The Lipkin–Meshkov–Glick model with 20 fermions: bounds from sums of squares

20 fermions occupy two 20-fold levels a distance 12 apart, in the multiplet of largest quasi-spin. They have the pair-scattering term −(S₊² + S₋²)/2 and an exchange term 0.5 (S_x² + S_y²). On the 21 states of S = 10, with [S_x, S_y] = iS_z,
H = −0.5 S_x² + 1.5 S_y² + 12 S_z.
Bound the lowest eigenvalue E.

Bounds are rounded outwards (lower ones down, upper ones up). Gaps and percentages come from the printed numbers, unless stated otherwise.

A coherent state along the unit vector n has ⟨S_x²⟩ = 95 n_x² + 5, so ⟨H⟩ = −47.5 n_x² + 142.5 n_y² + 120 n_z + 5. At n = (0, 0, −1), E ≤ −115.00. At the unrounded minimum the curvatures of ⟨H⟩/S are 2.500 and 40.50, so harmonic fluctuations would lower its −115.000 by (√40.50 − √2.500)²/4, to −120.719 (uncertified). With m the projection on the unrounded best n, the states m = 9 and 8 lie 21.5 and 42.0 above m = 10, and |⟨10|H|8⟩| ≈ 13.8. Mixing m ≥ 8 gives E ≤ −119.119, m ≥ 6 gives E ≤ −120.213, m ≥ 2 gives E ≤ −120.575 and m ≥ −6 gives E ≤ −120.586.

Berezin–Lieb. H is an integral over coherent-state projectors, which resolve the identity, of a function found by S_x → 11 n_x and S_x² → 11·11.5 n_x² − 5.5. So E is at least that function's minimum on the sphere. The function is −63.25 n_x² + 189.75 n_y² + 132 n_z − 5.5. Adding 65.78 (n² − 1) and completing squares, E ≥ −5.5 − 65.78 − 66²/65.78 ≥ −137.51.

Real squares. Adding 0.57 times the Casimir S_x² + S_y² + S_z² = 110 gives H + 62.7 = 0.07 S_x² + 2.07 S_y² + 0.57 S_z² + 12 S_z. Completing each square, E ≥ −62.7 − 6²/0.57 ≥ −125.86. Equality would need the sharp values S_x = 0, S_y = 0 and S_z ≈ −10.5, against ΔS_x ΔS_y ≥ |⟨S_z⟩|/2 ≈ 5.25.

Complex squares are positive too, and bring in the commutators:
A = 0.12 S_x − 0.5 iS_y, A†A = 0.0144 S_x² + 0.25 S_y² + 0.06 S_z,
B = 0.62 S_z + 5.75, B†B = 0.3844 S_z² + 7.13 S_z + 33.0625.
With 0.62 times the Casimir,
H + 68.2 = 0.12 S_x² + 2.12 S_y² + 0.62 S_z² + 12 S_z = A†A/0.12 + B†B/0.62 + r S_y² − 5.75²/0.62,
where r = 2.12 − 0.5²/0.12 ≈ 0.037 > 0. So E ≥ −68.2 − 5.75²/0.62 ≥ −121.53.

Diagonalization gives E ≤ −120.58675, which is about 5.59 below the best coherent state's −115.000. Gaps are shares of that 5.59. The ground state's unrounded moments give ⟨A†A/0.12⟩ ≈ 0.18, ⟨B†B/0.62⟩ ≈ 0.70 and ⟨r S_y²⟩ ≈ 0.054. The harmonic estimate is too low by 2.4%. The best sums of squares of polynomials of degree d in the spin give these bounds, beside the (uncertified) moments of their dual solutions. Each row has its own certificate, which isn't printed, so d = 1 can beat the rounded squares above.
d | operators | E ≥ | gap | ⟨S_x²⟩ | ⟨S_y²⟩ | ⟨S_z²⟩ | ⟨S_z⟩ | time
1 | 4 | −121.47195 | 16% | 20.43 | 1.08 | 88.49 | −9.41 | 20 ms
2 | 9 | −120.58744 | 0.012% | 15.68 | 1.48 | 92.83 | −9.58 | 50 ms
3 | 16 | −120.58676 | 0.00018% | 15.67 | 1.48 | 92.84 | −9.58 | 0.1 s
exact | – | −120.58676 | – | 15.67 | 1.48 | 92.84 | −9.58 | –

For other spins, with the linear terms multiplied by S/10, the energy, that scale and each method's gap are below. The row S = 10 uses the figures above, and the others unrounded ones.
S | E ≤ | scale | Berezin–Lieb | real squares | d = 1 | d = 2
5/2 | −7.36 | 1.12 | 475% | 134% | 51% | 0.081%
5 | −30.05 | 2.56 | 354% | 110% | 28% | 0.024%
10 | −120.58 | 5.59 | 303% | 94% | 16% | 0.012%
20 | −481.83 | 11.8 | 276% | 85% | 8.8% | ≤0.01%
40 | −1924.52 | 24.5 | 261% | 79% | 4.8% | ≤0.01%